Consistent marginals for a spin-½ Heisenberg strip with five sites, one triangle and one square per cell

Each cell n ∈ ℤ has spins aₙ, bₙ, cₙ, dₙ and fₙ of length ½ (ħ = 1), and

H = Σₙ [aₙ·bₙ + aₙ·cₙ + aₙ·dₙ + bₙ·fₙ + cₙ·dₙ + cₙ·aₙ₊₁ + dₙ·bₙ₊₁ + fₙ·aₙ₊₁].

Bound the ground-state energy per cell, e, by requiring a cluster's density matrix to look translation invariant.

Gaps and percentages come from the printed, rounded numbers.

On the consecutive sites c₁, d₁, f₁, a₂, b₂, c₂, d₂, f₂ (written c₁…f₂), sharing each term equally among its copies gives

K = a₂·b₂ + a₂·c₂ + a₂·d₂ + b₂·f₂ + (1/2) (c₁·d₁ + c₂·d₂) + c₁·a₂ + d₁·b₂ + f₁·a₂,

whose translates add up to H. The lowest sectors of K begin at −2.7628 for total spin 0 (14 multiplets), −2.725 for 1 (28) and −2.395 for 2 (20). The lowest is a root of 16λ⁴ + 80λ³ + 116λ² + 44λ − 9. So e ≥ −2.7628 (bounds are verified and rounded outwards). Averaged over translations, the true state has the same reduced density matrix (marginal) on c₁d₁f₁ and c₂d₂f₂, and minimizing ⟨K⟩ under that condition raises the bound to −2.6670. To see what matters, each row below requires one more operator to have the same mean on all its copies in the cluster. Each was picked for its gain and simplicity, from up to 13 tried at that step.

operator | copies' means in the previous optimal density matrix | e ≥ | part of the full gain so far
cₙ·fₙ | 0.23, 0.00 | −2.6705 | 96%
cₙ·dₙ | −0.557, −0.627 | −2.6678 | 99%

The multipliers of these conditions add terms that cancel between translates. Rounded, they give the certificate

K′ = a₂·b₂ + a₂·c₂ + a₂·d₂ + b₂·f₂ + 0.55 c₁·d₁ + 0.45 c₂·d₂ + c₁·a₂ + d₁·b₂ + f₁·a₂ + 0.65 c₁·f₁ − 0.65 c₂·f₂.

The lowest sectors of K′ begin at −2.668 for total spin 0, −2.66982 for 1 and −2.367 for 2. So e ≥ −2.6699. The last row's −2.6678 uses the multipliers before rounding, and the full −2.6670 uses all the conditions, in separate certificates.

Matrix-product states of bond dimension χ give e ≤ −2.125 (χ = 2), −2.342 (χ = 4), −2.491 (χ = 8), −2.507 (χ = 16) and −2.510 (χ = 32). The best product state found has −1.529, so the correlation energy is about 0.981. The table's three lower bounds impose no condition, equal means for the terms of H, and equal marginals. The gap from the third to −2.510 is given relative to the correlation energy.

best cluster tried of each length | states | no condition | terms of H | marginals | gap | time
a₁…b₂ | 128 | −2.813 | −2.808 | −2.808 | 30% | 0.2 s
c₁…f₂ | 256 | −2.7628 | −2.754 | −2.6670 | 16% | 0.07 s
c₁…a₃ | 512 | −2.737 | −2.650 | −2.615 | 11% | 0.1 s
a₁…f₂ | 1024 | −2.868 | −2.636 | −2.588 | 8.0% | 0.5 s
f₁…f₃ | 2048 | −2.925 | −2.629 | −2.559 | 5.0% | 0.9 s
d₁…f₃ | 4096 | −2.857 | −2.583 | −2.550 | 4.1% | 5 s

Hence −2.550 ≤ e ≤ −2.510. The lower bound comes from the marginals on d₁…f₃, by a separate certificate that is not printed. On d₁…f₃, operators outside H close 45% of the gap left at −2.583.

uncertified mean (a selection) | optimum on 8 spins | on 12 | trial state
aₙ·bₙ | −0.265 | −0.325 | −0.333
aₙ·cₙ | 0.080 | 0.079 | 0.064
aₙ·dₙ | −0.223 | −0.184 | −0.160
bₙ·fₙ | −0.531 | −0.459 | −0.430
cₙ·dₙ | −0.556 | −0.502 | −0.498
cₙ·aₙ₊₁ | −0.323 | −0.436 | −0.436
dₙ·bₙ₊₁ | −0.372 | −0.370 | −0.377
fₙ·aₙ₊₁ | −0.477 | −0.353 | −0.342

The optimum has entropy 0.88 bits on c₁…f₂ but 1.85 on c₁d₁f₁, a drop that no translation-invariant state can have. On d₁…f₃ the drop is 1.5 bits.